Casimir inequalities for the spin-(3/2, 2, 2) Heisenberg twisted AB₂ chain

Each cell n ∈ ℤ has spins aₙ, bₙ and cₙ of lengths 3/2, 2 and 2 (ħ = 1), and

H = Σₙ [2 (aₙ·bₙ + cₙ·aₙ₊₁) + aₙ·cₙ + bₙ·aₙ₊₁].

Bound the ground-state energy per cell, e, in exact rationals by adding angular momenta.

Bounds and percentage ranges are rounded outwards (lower ends down, upper ends up), but a fraction's decimal after ≈ is rounded to the nearest. The gap and percentages come from the printed bounds.

Averaged over n, let x = ⟨aₙ·bₙ + cₙ·aₙ₊₁⟩/2 and y = ⟨aₙ·cₙ + bₙ·aₙ₊₁⟩/2, so that e = 4x + 2y. A block here is two groups of spins, with one coupling inside each and one between them. The pairs in a group of total length A add up to [A(A + 1) − Σs(s + 1)]/2, and groups of lengths A ≥ B have a scalar product in [−B(A + 1), AB]. A block's lowest level, averaged over its images under the lattice's symmetries, is a linear inequality on the means, and a linear program combines these.

Single bonds give x ≥ −9/2 and y ≥ −9/2, so e ≥ −18 − 9 = −27.

Blocks of three spins:
- a₂·(c₁ + b₂) ≥ −3/2×(4 + 1), so x ≥ −15/4 (the last optimum had −9/2).
- a₁·(b₁ + c₁) ≥ −3/2×(4 + 1), so x + y ≥ −15/2 (was −9).
Then e = 2x + 2(x + y) ≥ −15/2 − 15 = −45/2 = −22.5. An optimal point is x = −15/4, y = −15/4.

Blocks of four spins:
- a₂·(b₁ + c₁ + b₂) ≥ −3/2×(6 + 1), so 2x + y ≥ −21/2 (was −45/4).
Then e = 2(2x + y) ≥ −21. An optimal point is x = −7/2, y = −7/2. Such blocks of five or six gain nothing in x and y alone.

All two-group blocks of up to six among seven consecutive spins (ordered a₁, b₁, c₁, a₂, …), with 12 unknowns, stay at −21.

From above, take products of blocks in which two groups at full length are coupled to their least total spin. The projection theorem gives the moments, and a bond between blocks has their product. Periods of 1, 2 and 3 cells were searched.
- Single spins, repeated every cell: point a₁ up and b₁, c₁ down. Then x = −3 and y = −3, so e ≤ −18.
- Pairs: nothing lower was found.
- Up to five spins, repeated every three cells: couple b₁ + c₁ + b₂ (spin 6) with a₂ to total spin 9/2, pointing down, so that, for example, ⟨b₁·a₂⟩ = −7/2, ⟨bᶻ₁⟩ = −21/11 and ⟨aᶻ₂⟩ = 27/22; likewise c₂ + b₃ + c₃ with a₃, pointing down; point a₁ up. Then x = (−2×63/22 − 4×7/2)/6 = −217/66 and y = (−2×63/22 − 2×567/242 − 2×7/2)/6 = −2107/726, so e ≤ −6881/363 ≈ −18.9559.

Numerically, weighted clusters of 6 spins certify e ≥ −20.473 (0.2 s for the best cluster tried), and a matrix-product state of bond dimension 32 certifies e ≤ −20.300 (1 s). The gap between the rational bounds −21 and −6881/363 is 2.04, about 10% of |e| ≈ 20.300. By the numerical bounds, the rational lower bound's own error is 25 to 35% of that gap.

The matrix-product state has x = −3.548 and y = −3.055 (uncertified).

With coupling J on the y bonds, e = 4x + 2Jy. Other blocks then matter too:
- a₂·(b₁ + c₁ + b₂ + c₂) ≥ −3/2×(8 + 1), so x + y ≥ −27/4.
- a₂·(b₁ + c₂) ≥ −3/2×(4 + 1), so y ≥ −15/4.

J | optimal x, y | e ≥
0 to 2 | −15/4, −3 | −15 − 6J
2 to 8 | −3, −15/4 | −12 − (15/2)J